Bottom of the lowest band, from local energies, in a simple cubic lattice with space group Pn3̄n

A particle in the infinite continuum has H = −∇² + V, where

V = 2 C₁ − 2.5 C₂
C₁ = cos 2x + cos 2y + cos 2z
C₂ = sin 4x sin 2y cos z − sin 4x cos y sin 2z + cyclic

Lengths are in units of a/2π and energies of (2πħ/a)²/2m, for a cube of side a. Reciprocal vectors G = (h, j, l) have integer entries, and |G|² = h² + j² + l². Bound the least energy E₀, which is measured from V's mean. “+ cyclic” adds the two images, under x → y → z → x, of all the terms before it in its sum.

Bounds are rounded outwards (lower ones down, upper ones up). Percentages come from the printed numbers.

Term by term V ≥ −(2×3 + 2.5×6) = −21, and subdividing the cell proves V ≥ v = −6.15. To improve on E₀ ≥ −6.15, write H = (∇ + ∇S)†·(∇ + ∇S) + ε, with S real and periodic. Here ε = V + ∇²S − |∇S|² is the local energy of exp(−S). The first term is nonnegative and annihilates exp(−S), so min ε ≤ E₀ ≤ max ε (Barta).

Build S from C₁. Each symmetrized wave C below has −∇²C = tC, so its coefficient in ∇Cᵢ·∇Cⱼ is that in CᵢCⱼ times (tᵢ + tⱼ − t)/2.

wave | t | size at most
C₁ | 4 | 3
C₂ | 21 | 6
C₃ = cos(2x + 2y) + cos(2x − 2y) + cyclic | 8 | 6
C₄ = cos 4x + cos 4y + cos 4z | 16 | 3

C₁² = 3/2 + C₃ + (1/2) C₄, so |∇C₁|² = 6 − 2 C₄

For S = s₁C₁, ε has mean −6 s₁², and its terms include C₁ times 2 − 4 s₁ and C₂ times −2.5.

The coefficient 0.5 would make ∇²S cancel those terms of V. Taking just that, S = 0.5 C₁ gives
ε = −1.5 − 2.5 C₂ + 0.5 C₄.
The waves add up to at most 16.500 in size, so E₀ ≥ −18.00, which is no better than v.

Tuned for the true minimum, S = −0.011 C₁ gives
ε = −0.000726 + 2.044 C₁ − 2.5 C₂ + 0.000242 C₄.
At (π/2, π/2, π/2), ε ≈ −6.13, and subdivision proves −6.14 ≤ ε ≤ 8.9 everywhere.

Since min ε is concave in S, it can be maximized numerically, and then proved by subdivision. The listed waves join S in order of their terms' sizes in the last ε above. The shortfall is measured from the upper end of −1.459 ≤ E₀ ≤ −1.458, which Ritz's method and a Schur complement give in 456 fully symmetric functions (the ground state is positive, so it has that symmetry).

waves in S | rounded coefficient of C₁ | E₀ ≥ | relative shortfall | time
C₁ | −0.011 | −6.14 | 321% | 0.2 s
+ C₂, C₄ | 0.37 | −2.07 | 42% | 0.6 s
+ C₃ | 0.35 | −1.92 | 32% | 0.6 s

Add one wave to C₁ and optimize again. C₂ with a rounded coefficient of −0.093 gives E₀ ≥ −2.20 (removing 84% of the shortfall) and C₄ with 0.020 gives −5.95 (4.1%). C₃ removes little or nothing.

Second-order perturbation theory gives −2²×(3/2)/4 − 2.5²×(3/4)/21 ≈ −1.723, which is provably too low, by about 18% of |E₀|.